Solvable potentials from below for a quartic-plus-sextic potential in five dimensions

(a) A particle in five dimensions has H = −∇² + V with V = r⁶/2 − r⁴/2 (ħ²/2m = 1). E₀ < E₁ < … are its levels among radial states. Bound the first levels from below, each by its own solvable potential, and enclose the spacing E₁ − E₀.
(b) As in (a), with V = r⁶/2 − r⁴.
(c) As in (a), with V = r⁶/2 − 2r⁴.

Bounds are rounded outwards (lower ones down, upper ones up). Percentages and bounds on E₁ − E₀ come from the rounded numbers as printed.

(a) Here ∇²ψ = ψ″ + 4ψ′/r, with weight r⁴.

By the min–max principle, V ≥ V₀ + C everywhere puts each level at least C above the matching level of V₀. The best V₀ can differ for each n.

Level n = 0. The harmonic potential V₀ = 9r²/4 has levels eₙ = (3/2)(4n + 5). Since
  V − V₀ + 23/8 = r⁶/2 − r⁴/2 − 9r²/4 + 23/8 = (1/2)r²(r² − 3/2)² + (r² − 27/16)² + 7/256 ≥ 0
min–max gives E₀ ≥ 15/2 − 23/8 = 37/8.

Level n = 1. The harmonic potential V₀ = 4r² has levels eₙ = 2(4n + 5). Since
  V − V₀ + 6 = r⁶/2 − r⁴/2 − 4r² + 6 = (r² − 2)²(r²/2 + 3/2) ≥ 0
min–max gives E₁ ≥ 18 − 6 = 12.

Level n = 2. The harmonic potential V₀ = 9r² has levels eₙ = 3(4n + 5). Since
  V − V₀ + 73/4 = r⁶/2 − r⁴/2 − 9r² + 73/4 = (r² − 3)²(r²/2 + 1/4) + (9/4)(r² − 8/3)² ≥ 0
min–max gives E₂ ≥ 39 − 73/4 = 83/4.

Upper bounds. The eigenvalues of H on any two-dimensional subspace, its Ritz values, lie above E₀ and E₁ in turn. Take φ = √r·e^(−3r²/2) and the orthogonal χ = (r² − 1)φ. Matrix elements are taken as (g, Hh) = ∫(g′h′ + Vgh). Averaging over the normalized φ², ⟨rⁿ⁺²⟩/⟨rⁿ⟩ = (n + 6)/6, so ⟨1/r²⟩ = 3/2, ⟨r²⟩ = 1, ⟨r⁴⟩ = 4/3, ⟨r⁶⟩ = 20/9, ⟨r⁸⟩ = 40/9 and ⟨r¹⁰⟩ = 280/27. Then
  (φ, Hφ) = ⟨r⁶/2 − r⁴/2 + 9r² − 3 + 1/(4r²)⟩ = 10/9 − 2/3 + 9 − 3 + 3/8 = 491/72
  (φ, Hχ) = ⟨r⁸/2 − r⁶ + 19r⁴/2 − 18r² + 17/4 − 1/(4r²)⟩ = 20/9 − 20/9 + 38/3 − 18 + 17/4 − 3/8 = −35/24
  (χ, Hχ) = ⟨r¹⁰/2 − 3r⁸/2 + 21r⁶/2 − 67r⁴/2 + 133r²/4 − 11/2 + 1/(4r²)⟩ = 140/27 − 20/3 + 70/3 − 134/3 + 133/4 − 11/2 + 3/8 = 1147/216
  ‖χ‖² = ⟨r⁴ − 2r² + 1⟩ = 4/3 − 2 + 1 = 1/3
The Ritz values solve (E − 491/72)(E − 1147/72) = 1225/192, so E₀ ≤ 91/8 − √((41/9)² + 1225/192) < 6.2 and E₁ ≤ 91/8 + √((41/9)² + 1225/192) < 16.6.

So 4.6 ≤ E₀ ≤ 6.2 and 12.0 ≤ E₁ ≤ 16.6, which gives 5.8 ≤ E₁ − E₀ ≤ 12.0. Numerically (not certified) the levels are 6.08, 16.09 and 28.75, so the lower bounds 4.6, 12.0 and 20.7 miss by 15%, 41% and 80% of the first spacing.

(b) Level n = 0. The harmonic potential V₀ = r² has levels eₙ = 4n + 5. Since
  V − V₀ + 9/4 = r⁶/2 − r⁴ − r² + 9/4 = (1/2)r²(r² − 2)² + (r² − 3/2)² ≥ 0
min–max gives E₀ ≥ 5 − 9/4 = 11/4.

Level n = 1. The harmonic potential V₀ = 4r² has levels eₙ = 2(4n + 5). Since
  V − V₀ + 17/2 = r⁶/2 − r⁴ − 4r² + 17/2 = (r² − 5/2)²(r²/2 + 15/16) + (9/16)(r² − 13/6)² ≥ 0
min–max gives E₁ ≥ 18 − 17/2 = 19/2.

Level n = 2. The harmonic potential V₀ = 4r² has levels eₙ = 2(4n + 5). Since
  V − V₀ + 9 = r⁶/2 − r⁴ − 4r² + 9 = (1/2)r²(r² − 2)² + (r² − 3)² ≥ 0
min–max gives E₂ ≥ 26 − 9 = 17.

Upper bounds. Take φ = √r·e^(−5r²/4) and the orthogonal χ = (r² − 6/5)φ. Averaging over the normalized φ², ⟨rⁿ⁺²⟩/⟨rⁿ⟩ = (n + 6)/5, so ⟨1/r²⟩ = 5/4, ⟨r²⟩ = 6/5, ⟨r⁴⟩ = 48/25, ⟨r⁶⟩ = 96/25, ⟨r⁸⟩ = 1152/125 and ⟨r¹⁰⟩ = 16128/625. Then
  (φ, Hφ) = ⟨r⁶/2 − r⁴ + 25r²/4 − 5/2 + 1/(4r²)⟩ = 48/25 − 48/25 + 15/2 − 5/2 + 5/16 = 85/16
  (φ, Hχ) = ⟨r⁸/2 − 8r⁶/5 + 149r⁴/20 − 15r² + 17/4 − 3/(10r²)⟩ = 576/125 − 768/125 + 1788/125 − 18 + 17/4 − 3/8 = −1357/1000
  (χ, Hχ) = ⟨r¹⁰/2 − 11r⁸/5 + 937r⁶/100 − 1447r⁴/50 + 133r²/4 − 33/5 + 9/(25r²)⟩ = 8064/625 − 12672/625 + 22488/625 − 34728/625 + 399/10 − 33/5 + 9/20 = 16983/2500
  ‖χ‖² = ⟨r⁴ − 12r²/5 + 36/25⟩ = 48/25 − 72/25 + 36/25 = 12/25
The Ritz values solve (E − 85/16)(E − 5661/400) = 1841449/480000, so E₀ ≤ 3893/400 − √((221/50)² + 1841449/480000) < 4.9 and E₁ ≤ 3893/400 + √((221/50)² + 1841449/480000) < 14.6.

So 2.7 ≤ E₀ ≤ 4.9 and 9.5 ≤ E₁ ≤ 14.6, which gives 4.6 ≤ E₁ − E₀ ≤ 11.9. Numerically (not certified) the levels are 4.77, 14.03 and 25.89, so the lower bounds 2.7, 9.5 and 17.0 miss by 22%, 49% and 96% of the first spacing.

(c) Level n = 0. The harmonic potential V₀ = r² has levels eₙ = 4n + 5. Since
  V − V₀ + 38/5 = r⁶/2 − 2r⁴ − r² + 38/5 = (1/2)r²(r² − 3)² + (r² − 11/4)² + 3/80 ≥ 0
min–max gives E₀ ≥ 5 − 38/5 = −13/5.

Level n = 1. With the same comparison to V₀ = r², min–max gives E₁ ≥ 9 − 38/5 = 7/5.

Level n = 2. The harmonic potential V₀ = 4r² has levels eₙ = 2(4n + 5). Since
  V − V₀ + 18 = r⁶/2 − 2r⁴ − 4r² + 18 = (1/2)r²(r² − 4)² + 2(r² − 3)² ≥ 0
min–max gives E₂ ≥ 26 − 18 = 8.

Upper bounds. Take φ = r^(3/2) e^(−5r²/4) and the orthogonal χ = (r² − 8/5)φ. Averaging over the normalized φ², ⟨rⁿ⁺²⟩/⟨rⁿ⟩ = (n + 8)/5, so ⟨1/r²⟩ = 5/6, ⟨r²⟩ = 8/5, ⟨r⁴⟩ = 16/5, ⟨r⁶⟩ = 192/25, ⟨r⁸⟩ = 2688/125 and ⟨r¹⁰⟩ = 43008/625. Then
  (φ, Hφ) = ⟨r⁶/2 − 2r⁴ + 25r²/4 − 15/2 + 9/(4r²)⟩ = 96/25 − 32/5 + 10 − 15/2 + 15/8 = 363/200
  (φ, Hχ) = ⟨r⁸/2 − 14r⁶/5 + 189r⁴/20 − 45r²/2 + 69/4 − 18/(5r²)⟩ = 1344/125 − 2688/125 + 756/25 − 36 + 69/4 − 3 = −1131/500
  (χ, Hχ) = ⟨r¹⁰/2 − 18r⁸/5 + 1393r⁶/100 − 2131r⁴/50 + 273r²/4 − 36 + 144/(25r²)⟩ = 21504/625 − 48384/625 + 66864/625 − 17048/125 + 546/5 − 36 + 24/5 = 3494/625
  ‖χ‖² = ⟨r⁴ − 16r²/5 + 64/25⟩ = 16/5 − 128/25 + 64/25 = 16/25
The Ritz values solve (E − 363/200)(E − 1747/200) = 1279161/160000, so E₀ ≤ 211/40 − √((173/50)² + 1279161/160000) < 0.9 and E₁ ≤ 211/40 + √((173/50)² + 1279161/160000) < 9.8.

So −2.6 ≤ E₀ ≤ 0.9 and 1.4 ≤ E₁ ≤ 9.8, which gives 0.5 ≤ E₁ − E₀ ≤ 12.4. Numerically (not certified) the levels are 0.52, 8.88 and 19.05, so the lower bounds −2.6, 1.4 and 8.0 miss by 37%, 89% and 132% of the first spacing.